Ground state of 12 particles with the logarithmic repulsion −ln r on an open cylinder

12 identical classical particles lie on the cylinder ρ = 1, 0 ≤ z ≤ 2 (ρ is the distance from the z axis). Each of the 66 pairs adds v = −ln r, with r the straight-line distance. Enclose the lowest energy E₀ over all configurations.

Bounds, including the cost of any other n, are rounded outwards (lower ones down, upper ones up). Gaps come from the printed bounds.

The tangent in r² at r = 2.09 gives v ≥ −0.23717 − 0.11447r² (rounded outwards). All points lie in a ball of squared radius 2, so Σ_pairs r² ≤ 288, and E₀ ≥ −48.63. A regular 12-gon at ρ = 1 has the distances 0.518, 1, 1.414, 1.732, 1.932, 2. Unrounded, they give v = 0.658, 0, −0.347, −0.549, −0.658, −0.693, so E₀ ≤ −14.9.

The best of 600 numerical descents (point group D6d), with its particles grouped by place on the meridian, and with distances and energies from the unrounded positions:
particles | ρ | z | azimuths φ (°) | nearest r | Σv within
6 | 1 | 0 | 0 60 120 180 240 300 | 1 | −5.37528
6 | 1 | 2 | 30 90 150 210 270 330 | 1 | −5.37528
Pairs between rows add −31.72960. The total, verified and rounded up, gives E₀ ≤ −42.4801.

Let K(x, x′) = Σ_m K_m(s, s′) cos m(φ − φ′), s being the place on the meridian. If each K_m is a positive semidefinite form in a few functions of s, then Σ_ij K, with i = j included, is a sum of squares. Subtracting it and sharing the one-body terms among the pairs gives E₀ ≥ 66 min [v − 2K(x, x′) + W(x) + W(x′)] with W = −K(x, x)/11. With functions adapted to the trial configuration above, a semidefinite program picks K at sampled positions, and the minimum is then bounded rigorously on small cells that cover all positions. Its dual, the relaxed optimum, is a pair distribution that no configuration need have. The table gives its (uncertified) particle count and mean z in zones cut midway between the rows above. Gaps are relative to 12a|v′(a)| = 12.0, with a = 1.00 the median nearest distance.
functions for m = 0, 1, … | relaxed optimum | lower bound | gap | seconds
3 2 1 | 5.99 at ≈0, 6.01 at 2 | −44.60 | 18% | 7.3
4 3 2 1 | 6 at ≈0, 6 at 2 | −43.090 | 5.1% | 6.9
5 4 4 3 2 | 6 at ≈0, 6 at 2 | −42.4818 | 0.014% | 6.9

A harmonic costs nothing on a thin ring where its own sum vanishes. On the trial's first row of 6, the unrounded angles give Σ_ij cos m(φ − φ′) = 0 for m = 1 to 4. Of the best kernel's gap of 0.0017 (with shares from unrounded values), under 1% is the trial's Σ_ij K. Passing from sampled positions to whole cells loses 45%, and the rest is pairs above the minimum.

The number n of particles with z < 1 is 6 in the trial and 6 in the best kernel's relaxed optimum. Once n is fixed, pairs with two, one or no particles there can have separate minima. For n = 6 a new kernel gives 15 × (−0.6439947) + 36 × (−0.6433779) + 15 × (−0.6439958) ≥ −42.4815. One more kernel is made for n = 0 to 5 together and one for n = 7 to 12 together (21 s in all), and each n takes the best bound from any kernel, the earlier ones included:
n | E, at least
0 to 3 | −38.8847
4 | −40.2405
5 | −41.7265
6 | −42.4815
7 | −41.7265
8 | −40.2180
9 to 12 | −38.7852
Every ground state thus has n = 6, and any other n costs at least 0.75 more. In all, −42.4815 ≤ E₀ ≤ −42.4801, a gap of 0.012% against the tangent's 51%.